Order of two Bloch levels at Γ in a simple cubic lattice with space group P4̄3m

A particle in the infinite continuum has H = −∇² + V, with

V = −2.5 C₁ + C₂
C₁ = sin x sin y sin z
C₂ = sin 2x sin y sin z + cyclic

Lengths are in units of a/2π and energies of (2πħ/a)²/2m, for a cube of side a. Reciprocal vectors G = (h, j, l) have integer entries, and |G|² = h² + j² + l².

At Bloch vector k = (0, 0, 0), sector A is even under (x, y, z) → (z, y, x), and odd under (−z, y, −x). Sector B is even under (−x, −y, z), and odd under (−z, y, −x). Bound their lowest levels, E_A and E_B, and Δ = E_B − E_A. “+ cyclic” adds the two images, under x → y → z → x, of all the terms before it in its sum.

Bounds are rounded outwards (lower ones down, upper ones up), and each term in a sum's upper bound is rounded up. Percentages and bounds on Δ come from the printed numbers.

Term by term V ≥ −(2.5×1 + 1×3) = −5.5, and subdividing the cell proves V ≥ v = −3.79.

Sector A has symmetrized waves of kinetic energy 1, 2, 2, …, of which twelve are needed.

function | kinetic energy t | mean square
f₁ = sin x + sin z | 1 | 1
f₂ = sin x sin y + sin y sin z | 2 | 1/2
f₃ = sin(x + z) sin y | 3 | 1/4
f₄ = sin 2x sin y + sin y sin 2z | 5 | 1/2
f₅ = sin x sin 2y + sin 2y sin z | 5 | 1/2
f₆ = sin(2x + z) sin y + sin(x + 2z) sin y | 6 | 1/2
f₇ = sin(2x − z) sin y − sin(x − 2z) sin y | 6 | 1/2
f₈ = sin(2x + z) sin 2y + sin(x + 2z) sin 2y | 9 | 1/2
f₉ = sin(2x − z) sin 2y − sin(x − 2z) sin 2y | 9 | 1/2
f₁₀ = sin(2x + 2z) sin y | 9 | 1/4
f₁₁ = sin(3x + z) sin y + sin(x + 3z) sin y | 11 | 1/2
f₁₂ = sin(3x − z) sin y − sin(x − 3z) sin y | 11 | 1/2

C₁f₁ = (1/2) f₂ − (1/4) f₆ + (1/4) f₇
C₂f₁ = (1/2) f₃ + (1/2) f₄ + (1/2) f₅ − (1/4) f₈ + (1/4) f₉ − (1/2) f₁₀ − (1/4) f₁₁ + (1/4) f₁₂
Vf₁ = −1.25 f₂ + 0.5 f₃ + 0.5 f₄ + 0.5 f₅ + 0.625 f₆ − 0.625 f₇ − 0.25 f₈ + 0.25 f₉ − 0.5 f₁₀ − 0.25 f₁₁ + 0.25 f₁₂

So f₁ has energy θ = 1, and squared couplings (after normalization) w₂ = 1.25²/2 = 0.78125, w₃ = 0.5²/4 = 0.0625, w₄ = 0.5²/2 = 0.125, w₅ = 0.5²/2 = 0.125, w₆ = 0.625²/2 = 0.1953125, w₇ = 0.625²/2 = 0.1953125, w₈ = 0.25²/2 = 0.03125, w₉ = 0.25²/2 = 0.03125, w₁₀ = 0.5²/4 = 0.0625, w₁₁ = 0.25²/2 = 0.03125 and w₁₂ = 0.25²/2 = 0.03125. Orthogonal to f₁, H ≥ t + v ≥ 2 − 3.79 = −1.79. By the Schur complement, any E below −1.79 with Σ w/(t + v − E) ≤ θ − E is a lower bound. At E = −2.07 the sum is 0.78125/0.28 + 0.0625/1.28 + 0.25/3.28 + 0.390625/4.28 + 0.125/7.28 + 0.0625/9.28 ≤ 2.791 + 0.049 + 0.077 + 0.092 + 0.018 + 0.007 = 3.034, and θ − E = 3.07, so E_A ≥ −2.07. Temple's inequality gives nothing from f₁, since −1.79, the bound on the sector's second level, doesn't exceed θ. V averages 0 in f₂, so f₁ + u f₂ has energy (1 − 1.25 u + u²)/(1 + 0.5 u²), and u = 0.82 gives E_A ≤ 0.49.

Sector B starts at t = 1, 2, 4, …, of which four are needed.

function | t | mean square
g₁ = cos x − cos z | 1 | 1
g₂ = sin 2x sin y sin z − sin x sin y sin 2z | 6 | 1/4
g₃ = sin 2x sin 2y sin z − sin x sin 2y sin 2z | 9 | 1/4
g₄ = sin 3x sin y sin z − sin x sin y sin 3z | 11 | 1/4

C₁g₁ = (1/2) g₂
C₂g₁ = (1/2) g₃ + (1/2) g₄
Vg₁ = −1.25 g₂ + 0.5 g₃ + 0.5 g₄

Here θ = 1, and w₂ = 1.25²/4 = 0.390625, w₃ = 0.5²/4 = 0.0625 and w₄ = 0.5²/4 = 0.0625. E must stay below 2 − 3.79 = −1.79. At E = −1.8 the sum is 0.390625/4.01 + 0.0625/7.01 + 0.0625/9.01 ≤ 0.098 + 0.009 + 0.007 = 0.114, and θ − E = 2.8, so E_B ≥ −1.8. Temple fails, as −1.79 ≤ θ. V averages 0 in g₂, so g₁ + u g₂ has energy (1 − 0.625 u + 1.5 u²)/(1 + 0.25 u²), and u = 0.25 gives E_B ≤ 0.93.

So far −2.29 ≤ Δ ≤ 3, which leaves the order open. Now let P project on a sector's n functions of least kinetic energy, listed above or not. Ritz's upper bound ignores the rest. Schur's lower bound keeps the couplings to them, but lowers V to −3.79 among them. Aronszajn's lowers W = V + 3.79 ≥ 0 to WP(PWP)⁻¹PW, and also bounds the second level, which Temple's inequality needs.

sector | n | Ritz (upper) | Schur | Aronszajn | Temple | (upper − best lower)/splitting | time
A | 1 | 1.00 | −2.07 | −1.86 | no bound | 396% | 5 ms
A | 4 | 0.47 | −0.85 | −0.82 | no bound | 179% | 6 ms
A | 13 | 0.32 | 0.03 | 0.07 | −0.36 | 35% | 7 ms
A | 29 | 0.209 | 0.166 | 0.170 | 0.012 | 5.4% | 10 ms
A | 74 | 0.1807 | 0.1794 | 0.1795 | 0.1689 | 0.17% | 27 ms
A | 170 | 0.179681 | 0.179668 | 0.179668 | 0.179456 | 0.0018% | 0.1 s
B | 1 | 1.00 | −1.80 | −1.80 | no bound | 388% | 4 ms
B | 3 | 1.00 | 0.70 | 0.72 | −1.46 | 39% | 4 ms
B | 8 | 0.921 | 0.889 | 0.890 | 0.765 | 4.3% | 4 ms
B | 20 | 0.90291 | 0.90192 | 0.90195 | 0.89122 | 0.13% | 6 ms
B | 46 | 0.90222 | 0.90211 | 0.90211 | 0.90036 | 0.015% | 11 ms
B | 102 | 0.90213094 | 0.90213062 | 0.90213062 | 0.90212027 | 4.4×10⁻⁵% | 30 ms

Hence 0.72244962 ≤ Δ ≤ 0.72246294, and A is lower. Among all the levels at this k (uncertified), E_A is shared by bands 2 to 4 and E_B is shared by bands 6 and 7.

First-order perturbation theory gives Δ = 0, missing the splitting. Second order gives 1 − 0.78125/1 − 0.0625/2 − 0.25/4 − 0.390625/5 − 0.125/8 − 0.0625/10 ≈ 0.02500 for A, which is provably too low, by about 21% of |Δ|. For B it gives 1 − 0.390625/5 − 0.0625/8 − 0.0625/10 ≈ 0.90781, which is provably too high, by about 0.79% of |Δ|.

Against E_A ≈ 0.180, at n = 13 the Ritz value, 0.319, is 0.139 too high and the Schur bound, 0.032, is 0.148 too low. The omitted part of the state has mean kinetic energy 7.3 and mean potential −0.9 (uncertified), where the bound assumes −3.79. Giving every omitted function the least of their kinetic energies, 6, makes the Schur bound −0.099, which multiplies its error by 1.9. Using the floor −5.5 instead makes the Schur bound −0.343, which multiplies its error by 3.5.